The vorticity at which a superconducting ring nucleates in a non-uniform field

The linearized Ginzburg–Landau operator H = (−i∇ − A)² acts on the continuum ring 2/3 < r < 1, with ψ = 0 at r = 2/3 and ∂ψ/∂r = 0 at r = 1. The field is B = 12r², in the hole too, so A_φ = 3r³. Which angular factor e^(imφ) has the lowest level E, and what is E?

Bounds are rounded outwards (lower ones down, upper ones up). Gaps come from the printed numbers.

The enclosed flux is Φ = 3r⁴ quanta, and sector m has the potential (m − Φ)²/r². Since 16/27 ≤ Φ ≤ 3, any m < 0 or m > 3 has a higher potential everywhere than the nearer of those two, and can't be lowest. Put r = 2/3 + (1/3)x and call the radial function f(x). For f > 0 obeying the boundary conditions, a sector's lowest level lies within the range of Hf/f (Barta). When its numerator and denominator are expanded in x^j(1 − x)^(n − j), with n the larger degree, Hf/f is a weighted mean of the ratios of their coefficients. Numerical solutions suggest separating the sectors at 19.9.

m = 2: Hf = [−(2916 + 2916x + 729x²)f″ − (1458 + 729x)f′ + (1444 − 2432x − 800x² + 928x³ + 1012x⁴ + 448x⁵ + 112x⁶ + 16x⁷ + x⁸)f]/(324 + 324x + 81x²), with f′(1) = 0.
  f = x(16 − 4x − 3x² − x³ + x⁴), f′ = 16 − 8x − 9x² − 4x³ + 5x⁴,
  Hf/f = (98920 + 67578x − 5217x² − 30046x³ + 531x⁴ − 1296x⁵ − 4764x⁶ − 1620x⁷ + 180x⁸ + 284x⁹ + 93x¹⁰ + 15x¹¹ + x¹²)/(5184 + 3888x − 972x² − 1620x³ − 243x⁴ + 243x⁵ + 81x⁶).
The ratios are 98920/5184 ≈ 19.08, 1254618/66096 ≈ 18.98, 7266861/383940 ≈ 18.93, 25396974/1342980 ≈ 18.91, 59611122/3149037 ≈ 18.93, 98940636/5212107 ≈ 18.98, 119004714/6241050 ≈ 19.07, 104437512/5444901 ≈ 19.18, 66297204/3433590 ≈ 19.31, 29636766/1525797 ≈ 19.42, 8831106/453438 ≈ 19.48, 1568079/80919 ≈ 19.38, 124659/6561 ≈ 19.00, all below 19.9.

m = 0: Hf = [−(1458 + 729x)f″ − 729f′ + (128 + 448x + 672x² + 560x³ + 280x⁴ + 84x⁵ + 14x⁶ + x⁷)f]/(162 + 81x).
  f = x(20 − 5x − 6x² + 2x³), f′ = 20 − 10x − 18x² + 8x³,
  Hf/f = (69628 + 12694x − 12896x² + 5408x³ − 336x⁴ − 1736x⁵ − 700x⁶ + 6x⁷ + 79x⁸ + 22x⁹ + 2x¹⁰)/(3240 + 810x − 1377x² − 162x³ + 162x⁴).
The ratios are 69628/3240 ≈ 21.49, 708974/33210 ≈ 21.35, 3234610/151713 ≈ 21.32, 8714584/406782 ≈ 21.42, 15364608/708912 ≈ 21.67, 18533340/838998 ≈ 22.09, 15493464/682830 ≈ 22.69, 8861886/377298 ≈ 23.49, 3316221/135432 ≈ 24.49, 731916/28512 ≈ 25.67, 72171/2673 ≈ 27.00, all above 19.9.

m = 1: Hf = [−(2916 + 2916x + 729x²)f″ − (1458 + 729x)f′ + (121 − 704x + 496x² + 1360x³ + 1066x⁴ + 448x⁵ + 112x⁶ + 16x⁷ + x⁸)f]/(324 + 324x + 81x²).
  f = x(24 − 6x − 8x² + 3x³), f′ = 24 − 12x − 24x² + 12x³,
  Hf/f = (177864 + 69858x − 54824x² + 667x³ + 11344x⁴ − 5036x⁵ − 4448x⁶ − 674x⁷ + 376x⁸ + 202x⁹ + 40x¹⁰ + 3x¹¹)/(7776 + 5832x − 2592x² − 2106x³ + 324x⁴ + 243x⁵).
The ratios are 177864/7776 ≈ 22.87, 2026362/91368 ≈ 22.18, 10426276/483408 ≈ 21.57, 31998421/1520046 ≈ 21.05, 65121096/3156084 ≈ 20.63, 92331180/4543047 ≈ 20.32, 93110472/4625910 ≈ 20.13, 66802752/3331773 ≈ 20.05, 33412176/1663416 ≈ 20.09, 11086632/548289 ≈ 20.22, 2192832/107406 ≈ 20.42, 195372/9477 ≈ 20.62, all above 19.9.

m = 3: Hf = [−(2916 + 2916x + 729x²)f″ − (1458 + 729x)f′ + (4225 − 4160x − 2096x² + 496x³ + 958x⁴ + 448x⁵ + 112x⁶ + 16x⁷ + x⁸)f]/(324 + 324x + 81x²).
  f = x(12 − 3x − x² − 2x³ + x⁴), f′ = 12 − 6x − 3x² − 8x³ + 5x⁴,
  Hf/f = (85692 + 38007x + 12992x² − 34332x³ + 6424x⁴ + 2038x⁵ − 4046x⁶ − 2012x⁷ − 86x⁸ + 205x⁹ + 79x¹⁰ + 14x¹¹ + x¹²)/(3888 + 2916x − 324x² − 1215x³ − 405x⁴ + 162x⁵ + 81x⁶).
The ratios are 85692/3888 ≈ 22.04, 1066311/49572 ≈ 21.51, 6086741/288360 ≈ 21.11, 21038213/1011285 ≈ 20.80, 48970771/2379780 ≈ 20.58, 80786892/3955878 ≈ 20.42, 96773166/4759479 ≈ 20.33, 84751704/4172958 ≈ 20.31, 53812512/2644245 ≈ 20.35, 24128442/1180170 ≈ 20.44, 7236783/351945 ≈ 20.56, 1299078/62937 ≈ 20.64, 104976/5103 ≈ 20.57, all above 19.9.

So the ground state has m = 2. Polynomials fitted to flatten Hf/f about the numerical energies, checked exactly, for it and for m = 1, which lies about 1.17 higher:
degree | E ≥ | E ≤ | m = 1 level ≥ | ≤ | E's gap/splitting | seconds
3 | 16.3 | 24.2 | 13 | 28 | 6.8 | 0.006
4 | 18.0 | 21.9 | 19.7 | 21.7 | 3.3 | 0.01
6 | 19.202 | 19.240 | 20.377 | 20.412 | 0.032 | 0.02
8 | 19.2211 | 19.2223 | 20.39400 | 20.39461 | 0.0010 | 0.03
11 | 19.2216992 | 19.2217011 | 20.39429314 | 20.39429367 | 1.6e-6 | 0.05

The candidate sectors' lowest levels are about 24.054 (m = 0), 20.394 (m = 1), 19.222 (m = 2) and 20.518 (m = 3).

The lowest sector as B is scaled:
factor | m | lower | upper
0.3 | 1 | 19.0374 | 19.0375
0.55 | 1 | 18.9299 | 18.9300
0.85 | 2 | 19.2306 | 19.2307
1 | 2 | 19.2216 | 19.2218
1.1 | 2 | 19.3471 | 19.3472
So E is lower at factor 0.55 than at 0.3, although the field is stronger.